He⁺ at 0.8 bohr from a metal, m = 1: a lower bound from the local energy, built term by term

An electron is kept in z > 0 by a hard wall, and is at distance b from a nucleus B of charge 2, fixed on the z axis at z = 0.8. Its distance from B's mirror image A is a. The medium behind the wall gives each charge an image of −1 times that charge. E is the lowest level with angular momentum 1 about the z axis. In atomic units, without the constant Coulomb energy between A and B,
  H = −∇²/2 + V, with V = 2/a − 2/b − 1/(4z).
A large variational calculation gives E ≈ −0.033385 (computed), and the continuum for this symmetry starts at −0.03125. The task is to prove a lower bound without a basis set.

Use the prolate spheroidal coordinates λ = 5(a + b)/8 and μ = 5(a − b)/8, and let p = λ² − μ², so that λ ≥ 1, 0 ≤ μ ≤ 1 and V = −5/(16λμ) − 5μ/p. The lowest state is unique and has no nodes beyond those that its symmetry forces, so it is χ times a function of λ and μ, where χ = x + iy. As ∇²χ = 0, ∇²(χf) = χΔf, where Δf = ∇²f + 2∇χ·∇f/χ. Then
  |∇λ|² = 25(λ² − 1)/(16p), |∇μ|² = 25(1 − μ²)/(16p), ∇λ·∇μ = 0, Δλ = 25λ/(4p), Δμ = −25μ/(4p).

The local energy of φ = χ exp(−S) is
  W = Hφ/φ = V + ΔS/2 − |∇S|²/2.
For any state ψ of this form, integration by parts gives ⟨ψ|H − W|ψ⟩ = ∫|∇ψ − ψ∇φ/φ|²/2 ≥ 0, so E ≥ inf W (Barta's inequality). Here S must be finite inside the region. It may have cusps, but no kink across a surface, which would add a delta function to W. W is concave in the coefficients of S, so optimizing them is a convex problem with one constraint for each configuration, and only a few constraints are active. Adding a multiple of f to S changes W at the rate Δf/2 − ∇S·∇f. It can raise the best bound by at most its coefficient times the sum of these rates, weighted by the active constraints' Lagrange multipliers. Limits are for ε → 0⁺. Where W diverges, the constraint is that its leading coefficient is not negative, and the rates are those of that coefficient. The rates use the printed coefficients. Multipliers and optimized values are only computed. The multipliers add up to 1, apart from those where W diverges, and negligible ones are left out. “Proved” means that W ≥ the bound, with its denominators cleared, was verified rigorously for all configurations by Bernstein subdivision. Proved bounds are rounded down, and the gaps and their percentages come from the bounds and E as printed.

Start with S = αλ + βμ + γ ln(λμ), for which
  W = −25γ(λ² − 1)/(32λ²p) − 25γ(1 − μ²)/(32μ²p) − 5/(16λμ) + 25αλ/(8p) − 5(5β + 8)μ/(8p) − 25(γ/λ + α)²(λ² − 1)/(32p) − 25(1 − μ²)(γ/μ + β)²/(32p).
With γ = −0.3, β = −1 and α = 0.61, E ≥ −0.44 is proved, which leaves a gap of 0.41 to the computed E.
At the optimum, the active constraints are:
  (1) λ = 1/ε + 1, μ = 0.99ε (far away): W → −25α²/32 − 15625γ²/19602 − 15625γ/19602 − 125/396, multiplier 0.83
  (2) λ = 1, μ = 0.54 (between A and B, 0.37 from B): multiplier 0.17
Constraint (2) lies on λ = 1, where
  W = −25γ/(32μ²) − 5/(16μ) + 25α/(8(1 − μ²)) − 5(5β + 8)μ/(8(1 − μ²)) − 25(γ/μ + β)²/32.

Each new term comes from a scan of simple ones, with constants sized from the variational wave function. Every candidate in turn is added, with all the coefficients roughly optimized, and one is picked by how much of the gap it closes, with a penalty for a long Δf. The other candidates shown are sampled afterwards, favouring those that gain, but leaving out any that beat it or nearly tie. Pairs of the candidates shown are tried too, though some may be skipped. A pair is kept only if it looks clearly better than those tried that include the term picked and have no tiny coefficient. The search also tries dropping a term that it added earlier, or changing any constant in it. These tries are reported only when they are adopted.

Round 1. About 55 candidates are tried for a term δf, including these:
  f = 1/λ², Δf = −25(3/λ⁴ + 1/λ²)/(8p).
  f = ln(20 + λ²μ²), Δf = −25(λ²μ² − 20)/(8(20 + λ²μ²)²).
  f = 1/λ, Δf = −25(1/λ³ + 1/λ)/(8p).
  f = μ⁴/λ, Δf = 25(6μ²/λ − μ⁴/λ³ − 15μ⁴/λ)/(8p).
With all the coefficients optimized again:
  f | rates at (1), (2) | weighted sum | best δ | bound
  1/λ² | 0, −8.8 | −1.5 | −2.4 | −0.17
  ln(20 + λ²μ²) | 0.11, 0.20 | 0.13 | 1.1 | −0.32
  1/λ | 0, −4.4 | −0.75 | −3.9 | −0.14
  μ⁴/λ | 0, 2.4 | 0.41 | no gain (meaning under about 1% of what is left to gain)
Keep 1/λ, so that S = αλ + βμ + γ ln(λμ) + δ/λ.
With δ = −4, γ = −0.5, β = −0.65 and α = 0.13, E ≥ −0.139 is proved, which leaves a gap of 0.11.
At the optimum, the active constraints are:
  (1) λ = 1/ε + 1, μ = 1.3ε (far away): W → −25α²/32 − 625γ²/1352 − 625γ/1352 − 25/104, multiplier 0.62
  (2) λ = 6.3, μ = 0.16 (4.9 from B): multiplier 0.31
  (3) λ = 2.5, μ = 1 (on the axis, 1.2 from B): multiplier 0.07
Constraint (3) lies on μ = 1, where
  W = 25δ/(16λ³) − 25γ/(32λ²) − 5/(16λ) − 25δ/(8λ(λ² − 1)) − 5(5β + 8)/(8(λ² − 1)) + 25αλ/(8(λ² − 1)) − 25(δ/λ² − γ/λ − α)²/32.

Round 2. About 50 candidates are tried for a term ηf, including these:
  f = ln(20 + λμ), Δf = 25(μ² − λ²)/(16p(20 + λμ)²).
  f = μ²/(5 + λ), Δf = (50(1 − 5μ²)/(5 + λ) − 100λμ²/(5 + λ)² + 50μ²(λ² − 1)/(5 + λ)³)/(16p).
  f = ln(20 + λ²μ²).
  f = μ⁴, Δf = 25(3μ² − 7μ⁴)/(4p).
  f = λμ³, Δf = 25λ(3μ − 7μ³)/(8p).
  f = μ⁴/λ.
  f = λμ, Δf = 0.
With all the coefficients optimized again:
  f | rates at (1), (2), (3) | weighted sum | best η | bound
  ln(20 + λμ) | 0.026, 0.040, −0.041 | 0.026 | 4.8 | −0.062
  μ²/(5 + λ) | 0, 0.0071, −0.17 | −0.0097 | −1.0 | −0.132
  ln(20 + λ²μ²) | 0.13, 0.15, −0.14 | 0.12 | 0.63 | −0.074
  μ⁴ | 0, 0.0081, −2.4 | −0.17 | −0.058 | −0.134
  λμ³ | 0, 0.18, −3.9 | −0.22 | −0.032 | −0.134
  μ⁴/λ | 0, 0.0013, −0.95 | −0.066 | −0.15 | −0.134
  λμ | 0.60, 0.88, −0.89 | 0.58 | 0.15 | −0.068
Keep ln(20 + λμ), so that S = αλ + βμ + γ ln(λμ) + δ/λ + η ln(20 + λμ).
With η = 5, δ = −3, γ = −0.8, β = −0.98 and α = 0.146, E ≥ −0.063 is proved, which leaves a gap of 0.030.
At the optimum, the active constraints are:
  (1) λ = 1/ε + 1, μ = 3.7ε (far away): multiplier 0.6
  (2) λ = 4.5, μ = 1 (on the axis, 2.8 from B): multiplier 0.31
  (3) λ = 2.9, μ = 0.24 (2.1 from B): multiplier 0.09

Round 3. About 50 candidates are tried for a term ζf, including these:
  f = ln(5 + λ + μ), Δf = (100(λ − μ)/(5 + λ + μ) + 25(μ² − λ²)/(5 + λ + μ)²)/(16p).
  f = λμ³.
  f = ln(3 − μ), Δf = (100μ/(3 − μ) − 25(1 − μ²)/(3 − μ)²)/(16p).
  f = ln(20 + λ), Δf = (100λ/(20 + λ) − 25(λ² − 1)/(20 + λ)²)/(16p).
  f = 1/λ².
With all the coefficients optimized again:
  f | rates at (1), (2), (3) | weighted sum | best ζ | bound
  ln(5 + λ + μ) | 0, −0.00066, 0.14 | 0.012 | 2.0 | −0.0479
  λμ³ | 0, −2.0, 0.65 | −0.56 | −0.035 | −0.0522
  ln(3 − μ) | 0, 0.081, −0.21 | 0.0062 | 3.8 | −0.0500
  ln(20 + λ) | 0, 0.0081, 0.029 | 0.0051 | 5.1 | −0.0499
  1/λ² | 0, 0.0064, 0.0022 | 0.0022 | 1.8 | −0.0584
Keep ln(5 + λ + μ), so that S = αλ + βμ + γ ln(λμ) + δ/λ + η ln(20 + λμ) + ζ ln(5 + λ + μ).
With ζ = 2, η = 4.4, δ = −1, γ = −0.84, β = −1.07 and α = 0.06, E ≥ −0.0484 is proved, which leaves a gap of 0.015.
At the optimum, the active constraints are:
  (1) λ = 24, μ = 0.1 (19 from B): multiplier 0.49
  (2) λ = 7.9, μ = 1 (on the axis, 5.5 from B): multiplier 0.49
  (3) λ = 2.3, μ = 0.21 (1.7 from B): multiplier 0.02

Round 4. About 50 candidates are tried for a term κf, including these:
  f = ln(20 + λ + μ), Δf = (100(λ − μ)/(20 + λ + μ) + 25(μ² − λ²)/(20 + λ + μ)²)/(16p).
  f = μ², Δf = 25(1 − 5μ²)/(8p).
  f = ln(3 − μ²), Δf = (50(5μ² − 1)/(3 − μ²) + 100(μ⁴ − μ²)/(3 − μ²)²)/(16p).
  f = 1/(3 − μ), Δf = (50(1 − μ²)/(3 − μ)³ − 100μ/(3 − μ)²)/(16p).
One more from the sample is left out, because its weighted sum of rates is unreliable.
With all the coefficients optimized again:
  f | rates at (1), (2), (3) | weighted sum | best κ | bound
  ln(20 + λ + μ) | −0.0012, −0.0035, 0.097 | −0.00036 | −2.3 | −0.0475
  μ² | 0.0051, −0.10, 0.75 | −0.032 | −0.50 | −0.0382
  ln(3 − μ²) | −0.0017, 0.051, −0.26 | 0.019 | 1.1 | −0.0388
  1/(3 − μ) | 0.00154, −0.0127, 0.155 | −0.0024 | −7.5 | −0.0389
Keep μ², so that S = αλ + βμ + γ ln(λμ) + δ/λ + η ln(20 + λμ) + ζ ln(5 + λ + μ) + κμ².
With κ = −0.5, ζ = 2.2, η = 4.8, δ = −1.5, γ = −0.999, β = −0.43 and α = 0.02, E ≥ −0.0384 is proved, which leaves a gap of 0.0050.
At the optimum, the active constraints are:
  (1) λ = 59.4, μ = 0.07 (47 from B): multiplier 0.6427
  (2) λ = 9.8, μ = 0.65 (7.3 from B): multiplier 0.35
  (3) λ = 2.5, μ = 0.46 (1.6 from B): multiplier 0.007
  (4) λ = 2, μ = 0.045 (1.6 from B): multiplier 0.0003

Round 5. About 45 candidates are tried for a term νf, including these:
  f = μ⁴.
  f = ln(1.5 − μ), Δf = (100μ/(1.5 − μ) − 25(1 − μ²)/(1.5 − μ)²)/(16p).
  f = μ/(5 + λ), Δf = (−100μ/(5 + λ) − 100λμ/(5 + λ)² + 50μ(λ² − 1)/(5 + λ)³)/(16p).
  f = λμ.
The rates are left out, because not all their weighted sums are reliable.
With all the coefficients optimized again:
  f | best ν | bound
  μ⁴ | 0.058 | −0.0380
  ln(1.5 − μ) | −0.25 | −0.0381
  μ/(5 + λ) | 3.0 | −0.0379
  λμ | 0.061 | −0.0372
Keep λμ, so that S = αλ + βμ + γ ln(λμ) + δ/λ + η ln(20 + λμ) + ζ ln(5 + λ + μ) + κμ² + νλμ.
With ν = 0.06, κ = −0.55, ζ = 2, η = 3.2, δ = −2, γ = −0.998, β = −0.35 and α = 0.032, E ≥ −0.0374 is proved, which leaves a gap of 0.0040.

In all, S = 0.032λ − 0.35μ − 0.998 ln(λμ) − 2/λ + 3.2 ln(20 + λμ) + 2 ln(5 + λ + μ) − 0.55μ² + 0.06λμ
gives E ≥ −0.0374. The gap is 0.99% of the first one, and 190% of the binding energy. Optimized, all the terms give −0.0372, and leaving out one that was added earlier would give:
  without 1/λ: −0.061
  without ln(20 + λμ): −0.0421
  without ln(5 + λ + μ): −0.0471
  without μ²: −0.0473